Bounds on the pair-binding energy of an 11-site piece of the triangular lattice in the attractive Hubbard model

The sites, with one orbital each, lie on a triangular grid:

   1       2       3
 4   5   6   7   8   9
      10  11

The 16 nearest-neighbour bonds are 4–5–6–7–8–9, 10–11, 1–4, 1–5, 2–6, 2–7, 3–8, 3–9, 5–10, 6–10, 6–11 and 7–11. The Hamiltonian is H = −t Σ hᵢⱼ + U Σ nᵢ↑nᵢ↓, where hᵢⱼ = Σσ (c†ᵢσ cⱼσ + h.c.) hops along a bond. Here t = −1 and U = −8, so energies are in units of |t|.

E(N) is the lowest energy of this finite lattice model with N electrons and any spin. We bound Δ = E(10) + E(8) − 2E(9).

Bounds are rounded outwards (lower ones down, upper ones up). Differences and percentages come from the printed numbers.

The one-electron levels are −2.039, −1.862, −1.315, −1 (twice), −0.761, −0.112, 0.694, 1.806, 2.208 and 3.381, so nine free electrons leave an open shell, with three in the two orbitals at −1.

energy | N = 8 | N = 9 | N = 10 | second difference
free electrons | −12.432 | −13.432 | −14.432 | 0.000
least interaction energy | −32 | −32 | −40 | −8
best determinant found (upper bounds) | −34.721 | −36.456 | −43.080 | −4.889
Lanczos vector (upper bounds) | −35.939 | −37.968 | −44.456 | −4.459

The Lanczos vectors have spins 0, 1/2 and 0. To prove Δ < 0, a lower bound on E(9) must exceed the mean of its neighbours' upper bounds, −40.1975. For each N we minimize ⟨H⟩ over moments for which ⟨A†B⟩ is a positive semidefinite matrix and ⟨A†(Σnᵢ − N)⟩ = 0, averaging over the four permutations of the sites that preserve H, and verify the dual solution in interval arithmetic. For N = 9 every multiplet has a member with total Sᶻ = ½, so that is fixed too. Rung 0 draws A and B from 1, cᵢσ, nᵢ, nᵢ↑nᵢ↓, cᵢ↑cᵢ↓ and the spins Sᵢ, and each later rung adds a family, all together with adjoints, spin-rotated images and i ↔ j.

rung | added | most moments | seconds | E(8) ≥ | E(9) ≥ | E(10) ≥ | Δ ≥ | Δ ≤
0 | – | 515 | 0.3 | −44.433 | −45.433 | −54.433 | −22.930 | 10.471
1 | nᵢ↓cᵢ↑ on the 11 sites | 739 | 0.5 | −37.180 | −40.034 | −45.983 | −7.227 | −0.327
2 | c†ⱼ↓cᵢ↑cᵢ↓ on the 16 bonds | 2019 | 6.9 | −36.847 | −39.494 | −45.522 | −6.433 | −1.407
3 | nᵢcⱼ↑ on the 16 bonds | 4023 | 33 | −36.198 | −38.712 | −44.769 | −5.031 | −2.971

Rung 1 is the first to prove Δ < 0, so no chemical potential makes N = 9 the ground state. Moving one electron between two separate copies that hold 9 each lowers their total energy by 2.971 to 5.031. The last brackets on the three energies are 0.259, 0.744 and 0.313 wide, which makes that on Δ 2.060 wide, or 46% of the trial states' |Δ|.

Rung 2 gives these bounds when it is told less about the sector. With only the mean number fixed, it admits an equal mixture of 8 and 10 electrons, so no list of operators could prove Δ < 0.

rung 2 with | E(8) ≥ | E(9) ≥ | E(10) ≥ | Δ ≥ | Δ ≤
no condition on Sᶻ | −36.847 | −41.207 | −45.522 | −6.433 | 2.019
only ⟨Σnᵢ⟩ = N | −36.848 | −41.208 | −45.523 | −6.435 | 2.021

These are some of the last rung's uncertified moments, with the symmetry-averaged trial states' in brackets.

moment | N = 8 | N = 9 | N = 10
⟨n₁⟩ | 0.441 (0.363) | 0.659 (0.613) | 0.897 (0.990)
⟨n₂⟩ | 0.427 (0.375) | 0.478 (0.312) | 0.514 (0.444)
⟨n₃⟩ | 0.583 (0.675) | 0.701 (0.744) | 0.883 (0.844)
⟨n₅⟩ | 0.978 (1.028) | 1.005 (0.968) | 0.990 (0.993)
⟨n₆⟩ | 1.288 (1.332) | 1.304 (1.477) | 1.324 (1.375)
⟨n₇⟩ | 0.973 (1.058) | 0.952 (1.007) | 1.031 (1.153)
⟨n₈⟩ | 0.774 (0.716) | 0.839 (0.738) | 0.842 (0.704)
Σ⟨nᵢ↑nᵢ↓⟩ | 3.585 (3.605) | 3.699 (3.665) | 4.514 (4.532)

Around other electron numbers, rung 2 gives:

N | E(N) ≥ | E(N) ≤ | Δ ≥ | trial Δ | Δ ≤
5 | −21.725 | −20.531 | – | – | –
6 | −28.000 | −27.281 | 2.092 | 4.704 | 6.142
7 | −30.745 | −29.327 | −6.193 | −4.566 | −1.730
8 | −36.847 | −35.939 | 1.639 | 4.583 | 6.399
9 | −39.494 | −37.968 | −6.433 | −4.459 | −1.407
10 | −45.522 | −44.456 | 1.426 | 4.448 | 6.580
11 | −47.992 | −46.496 | −6.489 | −4.258 | −1.266
12 | −53.959 | −52.794 | 1.428 | 4.307 | 6.637
13 | −56.168 | −54.785 | – | – | –